The Ising ferromagnet in a field on a two-dimensional net with coordination 5 and 7, from its Lee–Yang zeros

The infinite net has sites A and B in each cell (r₁,r₂). The bonds are A–A(0,1), A–B, A–B(1,0), A–B(0,−1), A–B(0,1), A–B(1,−1) and their translates, where a bare letter means cell 0. Relative to all spins up, each bond of unlike spins has weight u = e^(−2βJ) = 4/5, and each down spin z = e^(−2βh) = 1/2. Bound p = lim (ln Z)/N per site.

Bounds are rounded outwards (lower ones down, upper ones up), and the table's gaps come from the printed numbers.

By Lee and Yang all zeros lie at z = e^(iθ), so p is the mean of g(x) = ½ ln(1/4 + (1/2)x) over x = 2 − 2cos θ in [0, 4], and g's derivatives alternate in sign. The cluster expansion p = Σ bₖzᵏ gives cₖ = ⟨cos kθ⟩ = −k bₖ, and then ⟨x⟩ = 2 − 2c₁, ⟨x²⟩ = 6 − 8c₁ + 2c₂, and so on.

A cell has one site of coordination 5 and one site of coordination 7, six bonds, three triangles and six four-rings. Expanding the density of down spins on Weitz's tree of self-avoiding walks gives, per cell of two sites:
2b₁ = u⁵ + u⁷, so c₁ ≈ −0.2687
2b₂ = (9/2)u¹⁰ − 4u¹² − (3/2)u¹⁴, so c₂ ≈ −0.1423
2b₃ = 13u¹³ − (41/3)u¹⁵ − 20u¹⁷ + 18u¹⁹ + (10/3)u²¹, so c₃ ≈ −0.1104
2b₄ = 3u¹⁴ + 25u¹⁶ − 6u¹⁸ − (767/4)u²⁰ + 209u²² + 47u²⁴ − 78u²⁶ − (35/4)u²⁸, so c₄ ≈ −0.05650
2b₅ = u¹⁵ + 17u¹⁷ + 42u¹⁹ + 61u²¹ − 974u²³ + (4921/5)u²⁵ + 1182u²⁷ − 1748u²⁹ + 80u³¹ + 330u³³ + (126/5)u³⁵, so c₅ ≈ −0.01559
2b₆ = 11u¹⁸ + 61u²⁰ + 97u²² + 15u²⁴ − (6203/2)u²⁶ + 1482u²⁸ + (27975/2)u³⁰ − 18413u³² − 1735u³⁴ + (32753/3)u³⁶ − 1869u³⁸ − 1376u⁴⁰ − 77u⁴², so c₆ ≈ 0.01825
The next cₖ are about 0.0344, 0.0406.

For k = 0, 1, …, the moments mₖ = ⟨xᵏ⟩ begin 1, 198234/78125, then about 7.86491, 26.5738, 93.7773, 339.533. The means of (4 − x)xᵏ begin 114266/78125, then about 2.28467, 4.88587, 12.5178, 35.5765. These means, and the rules and series below, use the unrounded cₖ.

A Gauss, Radau or Lobatto rule replaces the spectrum by a few weighted nodes with the same moments up to order K, fixing none, one or both ends of x's range as nodes. The others are the roots of a polynomial that is orthogonal under the weight which vanishes at those ends. The rule integrates a Hermite interpolant of g, whose remainder has one sign, so rules with a node at 0 give lower bounds and the others upper bounds.
K = 1: Lobatto gives 0.3657 g(0) + 0.6343 g(4) ≈ −0.2535 + 0.2572, so p ≥ 0.003.
   Gauss gives g(2.537), so p ≤ 0.209.
K = 2: Radau gives 0.1814 g(0) + 0.81862 g(3.0996) ≈ −0.1257 + 0.2405, so p ≥ 0.114.
   Radau gives 0.5999 g(1.562) + 0.4001 g(4) ≈ 0.0092 + 0.1622, so p ≤ 0.172.
K = 3: Lobatto gives 0.09857 g(0) + 0.57392 g(2.1385) + 0.3275 g(4) ≈ −0.06832 + 0.07951 + 0.13279, so p ≥ 0.143.
   Gauss, from the roots of x² − 4.638778x + 3.905503, gives 0.4102 g(1.105) + 0.5898 g(3.533) ≈ −0.045 + 0.207, so p ≤ 0.162.
K = 4: Radau, from the roots of x² − 5.196x + 5.633, gives 0.055630 g(0) + 0.43252 g(1.541) + 0.51185 g(3.655) ≈ −0.0386 + 0.0044 + 0.1871, so p ≥ 0.1529.
   Radau, from the roots of x² − 3.7095x + 2.4540, gives 0.3017 g(0.8617) + 0.44763 g(2.8478) + 0.25065 g(4) ≈ −0.05799 + 0.11530 + 0.10163, so p ≤ 0.1590.

Gaps are relative to the last row's midpoint, p ≈ 0.158.
K | p ≥ | p ≤ | gap/p
5 | 0.1559 | 0.1581 | 1.4%
6 | 0.15702 | 0.15777 | 0.47%
7 | 0.15739 | 0.15767 | 0.18%
8 | 0.157531 | 0.157628 | 0.061%
These rules and 8 exact moments took 4 s. The cluster expansion begins with about 0.1343 + 0.01779 + 0.004601 + 0.0008828 ≈ 0.1576. Over a range of z, K = 8 gives:
z | p ≥ | p ≤
1/10 | 0.027619 | 0.027620
1/4 | 0.072254 | 0.072255
1/2 | 0.157531 | 0.157628
3/4 | 0.2586 | 0.2606
9/10 | 0.3240 | 0.3308

The magnetization is M = ⟨(3/4)/(1/4 + (1/2)x)⟩. That function's derivatives have the opposite signs, so the K = 8 rules swap sides and give 0.6258 ≤ M ≤ 0.6273. Using only |cₖ| ≤ 1 beyond order 8 would leave a gap of 0.00079 in p, 8.1 times the one in the row K = 8.